Shooting with a truncated series for a quadratic-plus-quartic potential in three dimensions

(a) A particle in three dimensions has H = −∇² + V with V = r⁴/4 + 2r² (ħ²/2m = 1). E₀ is its lowest energy with angular momentum ℓ = 3. Enclose E₀ with a few terms of a Taylor series.
(b) As in (a), with V = r⁴ + 2r².
(c) As in (a), with V = 4r⁴ + 2r².

Bounds are rounded outwards (lower ones down, upper ones up). Gaps and percentages come from the rounded numbers as printed.

(a) Writing ψ = r³Yf(r), with Y a spherical harmonic, makes f a radial function in 9 dimensions, with ∇²f = f″ + 8f′/r and weight r⁸.

Solve (H − E)Pφ = 0 by a series P = Σcₙrⁿ with c₀ = 1, and cut it off, leaving (H − E)Pφ = Rφ. If P > 0 and R ≥ 0, Barta's inequality gives E₀ ≥ E. If R ≤ 0 up to a first zero of P, then Pφ cut off there is a trial state, and E₀ ≤ E.

With E = 43/3 and φ = e^(−r²), n(n + 7)cₙ = (4n − 13/3)cₙ₋₂ − 2cₙ₋₄ + (1/4)cₙ₋₆. So c₂ = (11/3)/18 = 11/54 and c₄ = (385/162 − 2)/44 = 61/7128. Stopping there,
  P = 61r⁴/7128 + 11r²/54 + 1 > 0
  R = 61r⁸/28512 + 241r⁶/7128 + 233r⁴/21384 ≥ 0
so E₀ ≥ 43/3 > 14.33.

With E = 16 and φ = e^(−r²), n(n + 7)cₙ = (4n − 6)cₙ₋₂ − 2cₙ₋₄ + (1/4)cₙ₋₆. So c₂ = 2/18 = 1/9 and c₄ = (10/9 − 2)/44 = −2/99. Stopping there,
  P(4) = 1 + 16/9 − 512/99 < 0
  −R = r⁸/198 − 3r⁶/44 + 133r⁴/396 = (1/198)r⁴(r² − 27/4)² + 335r⁴/3168 ≥ 0 up to r = 4
so E₀ ≤ 16.

So 14.33 ≤ E₀ ≤ 16.00, a gap of 11% of the height above the bottom of the well. Numerically (uncertified) E₀ ≈ 14.982. On the same scale the lower bound misses it by 4.4%, and the upper by 6.8%.

(b) With E = 18 and φ = e^(−3r²/2), n(n + 7)cₙ = (6n − 3)cₙ₋₂ − 7cₙ₋₄ + cₙ₋₆. So c₂ = 9/18 = 1/2 and c₄ = (21/2 − 7)/44 = 7/88. Stopping there,
  P = 7r⁴/88 + r²/2 + 1 > 0
  R = 7r⁸/88 − 5r⁶/88 + r⁴/8 = (7/88)r⁴(r² − 5/14)² + 283r⁴/2464 ≥ 0
so E₀ ≥ 18.

With E = 58/3 and φ = e^(−5r²/4), n(n + 7)cₙ = (5n − 41/6)cₙ₋₂ − (17/4)cₙ₋₄ + cₙ₋₆. So c₂ = (19/6)/18 = 19/108 and c₄ = (1501/648 − 17/4)/44 = −1253/28512. Stopping there,
  P(3) = 1 + 19/12 − 1253/352 < 0
  −R = 1253r⁸/28512 − 41365r⁶/114048 + 131003r⁴/171072 = (1253/28512)r⁴(r² − 25/6)² + 1205r⁶/342144 + 263r⁴/93312 ≥ 0 up to r = 3
so E₀ ≤ 58/3 < 19.34.

So 18.00 ≤ E₀ ≤ 19.34, a gap of 7.1% of the height above the bottom of the well. Numerically (uncertified) E₀ ≈ 18.759. On the same scale the lower bound misses it by 4.0%, and the upper by 3.1%.

(c) With E = 51/2 and φ = e^(−5r²/4), n(n + 7)cₙ = (5n − 13)cₙ₋₂ − (17/4)cₙ₋₄ + 4cₙ₋₆. So c₂ = (−3)/18 = −1/6, c₄ = (−7/6 − 17/4)/44 = −65/528 and c₆ = (−1105/528 + 17/24 + 4)/78 = 1381/41184. Stopping there,
  P = 1381r⁶/41184 − 65r⁴/528 − r²/6 + 1 = (r² − 3)²(1381r²/41184 + 67/858) + r²/13728 + 85/286 > 0
  R = 1381r¹⁰/10296 − 104597r⁸/164736 + 6973r⁶/9152 = (1381/10296)r⁶(r² − 19/8)² + 359r⁸/164736 + 3515r⁶/658944 ≥ 0
so E₀ ≥ 51/2 = 25.5.

With E = 28 and φ = e^(−7r²/4), n(n + 7)cₙ = (7n − 21/2)cₙ₋₂ − (41/4)cₙ₋₄ + 4cₙ₋₆. So c₂ = (7/2)/18 = 7/36 and c₄ = (245/72 − 41/4)/44 = −493/3168. Stopping there,
  P(2) = 1 + 7/9 − 493/198 < 0
  −R = 493r⁸/792 − 3341r⁶/1408 + 18343r⁴/6336 = (493/792)r⁴(r² − 2)² + 1483r⁶/12672 + 2567r⁴/6336 ≥ 0 up to r = 2
so E₀ ≤ 28.

So 25.50 ≤ E₀ ≤ 28.00, a gap of 9.5% of the height above the bottom of the well. Numerically (uncertified) E₀ ≈ 26.202. On the same scale the lower bound misses it by 2.7%, and the upper by 6.9%.